Is there a gap in a qubit chain with the move 0001 ↔ 0100?

Each site of an infinite chain has the states |0⟩, |1⟩, and H = Σhᵢ, where hᵢ acts on 4 consecutive sites as P₁ + P₂, with orthogonal projectors on
P₁: 3|0001⟩ − |0100⟩
P₂: the span of |0110⟩, |1011⟩
Bound Δ, the infimum of the positive spectrum over all finite defects and domain walls between zero-energy states.

All bounds are rounded outwards (lower ones down, upper ones up). The percentage width comes from the printed bounds.

The moves conserve the count N(1). Up to period 3, the repeating patterns on which no term acts are 0, 1 and 01.

Upper bounds. H maps a finite defect in such patterns only to other shapes and positions of it, and any positive level among these is at least Δ (z is the Bloch phase per step, tried at ±1). A search of hundreds of defects for low levels gave these examples:
- …000 1 000… only hops, in steps of 2. On it 10H = 10 − 3z − 3z⁻¹. At z = 1 this is 2/5.
- …111 010 0101… and …111 0001 1010… form a closed class, which stays in place. On it 10H = [[1,−3], [−3,19]]. Here the lowest level is (10 − 3√10)/10 ≤ 0.05132.
- …111 00010 111…, …111 01000 111… and …111 010100 111… form a closed class, which stays in place. On it 10H = [[19,−3,0], [−3,10,−3], [0,−3,1]]. Here the lowest level is (10 − 3√11)/10 ≤ 0.00501257.

On 5 sites, h₁+h₂ splits the strings on which it acts into connected classes:
00001 00100 (and 3 more with this spectrum): [[9,−3], [−3,1]]/10, eigenvalues 0, 1
00110 (and 5 more with this spectrum): 1
10110: 2

On 7 sites, h₁+h₂+h₃+h₄ has these classes:
0000001 0000100 0010000 (and 5 more with this spectrum): [[9,−3,0], [−3,10,−3], [0,−3,1]]/10, eigenvalues 0, 7/10, 13/10
0000011 0001001 0001100 0100001 0100100: [[9,−3,0,0,0], [−3,10,0,−3,0], [0,0,19,0,−3], [0,−3,0,10,−3], [0,0,−3,−3,2]]/10, characteristic polynomial (x − 1)(10000x⁴ − 40000x³ + 49100x² − 18200x + 729), eigenvalues 0.0454, 0.577, 1, 1.42, …
0000110 0010010 (and 2 more with this spectrum): [[19,−3], [−3,1]]/10, characteristic polynomial 10x² − 20x + 1, eigenvalues (10 − 3√10)/10, (10 + 3√10)/10
0000111 0010011 (and 8 more with this spectrum): [[9,−3], [−3,1]]/10, eigenvalues 0, 1
0001011 0100011 0101001: [[19,−3,0], [−3,10,−3], [0,−3,1]]/10, characteristic polynomial (x − 1)(100x² − 200x + 1), eigenvalues (10 − 3√11)/10, 1, (10 + 3√11)/10
0001110 0100110: [[9,−3], [−3,11]]/10, characteristic polynomial 10x² − 20x + 9, eigenvalues (10 − √10)/10, (10 + √10)/10
0010110 (and 11 more with this spectrum): 2
0010111 (and 25 more with this spectrum): 1
0110001 0110100: [[19,−3], [−3,11]]/10, eigenvalues 1, 2
0110110 (and 1 more with this spectrum): 3

Lower bounds. Let εₘ be the least nonzero level of m consecutive terms with open ends. Terms more than 3 apart commute, so their products are ≥ 0, and ‖h‖ ≤ 1. Squaring the block and adding its translates, as Knabe did, then gives Δ ≥ (mεₘ − 3²)/(m − 3), which no length below makes positive. More flexibly, a semidefinite program makes Σᵢⱼhᵢhⱼ/(m − |i − j|) − γΣhᵢ/m + Y⊗1 − 1⊗Y ≥ 0 on the block, where Y acts on the excited states of m − 1 terms, within each class of strings that they connect. Over all translates Y cancels and only distant products are missing, so H² ≥ γH and Δ ≥ γ.
m | largest matrix | εₘ ≥ | in the class of | unknowns in Y | γ | seconds
4 | 5 | 0.00501 | 0001011 | 34 | fails (≈ −0.21) | 0.05
5 | 6 | 0.00501 | 00001011 | 103 | fails (≈ −0.11) | 0.08
6 | 9 | 0.00501 | 000010111 | 275 | fails (≈ −0.038) | 0.2
7 | 14 | 0.00501 | 0000101111 | 709 | 0.00393 | 3
8 | 19 | 0.00501 | 00001011110 | 1779 | 0.00501255 | 8
9 | 28 | 0.00501 | 000010111100 | – | not run | 0.7

What mattered at m = 8. Each version of that inequality is limited by a worst block state (uncertified), whose products at distance 0, 1, … add up to about the best γ, in units of its energy. With Y = 0 it has 13, 13, 8, 20, 23, 7, 7, 9% of its energy on successive terms (averaged over degenerate states), whereas Y forces equal shares.
version | % of its energy in the leading parts of h | products by distance | γ
Y = 0 | P₁: 53, P₂: 47 | 1.000, ≈0, −0.102, −1.468, ≈0, ≈0, ≈0, ≈0 | none
no products beyond distance 3 | P₁: 58, P₂: 42 | 1.000, ≈0, −0.176, −0.865 | none
full | P₁: 55, P₂: 45 | 1.0000, ≈0, −0.0905, −0.9045, ≈0, ≈0, ≈0, ≈0 | 0.00501255

So 0.00501255 ≤ Δ ≤ 0.00501257, a width of under 0.001% of the upper bound.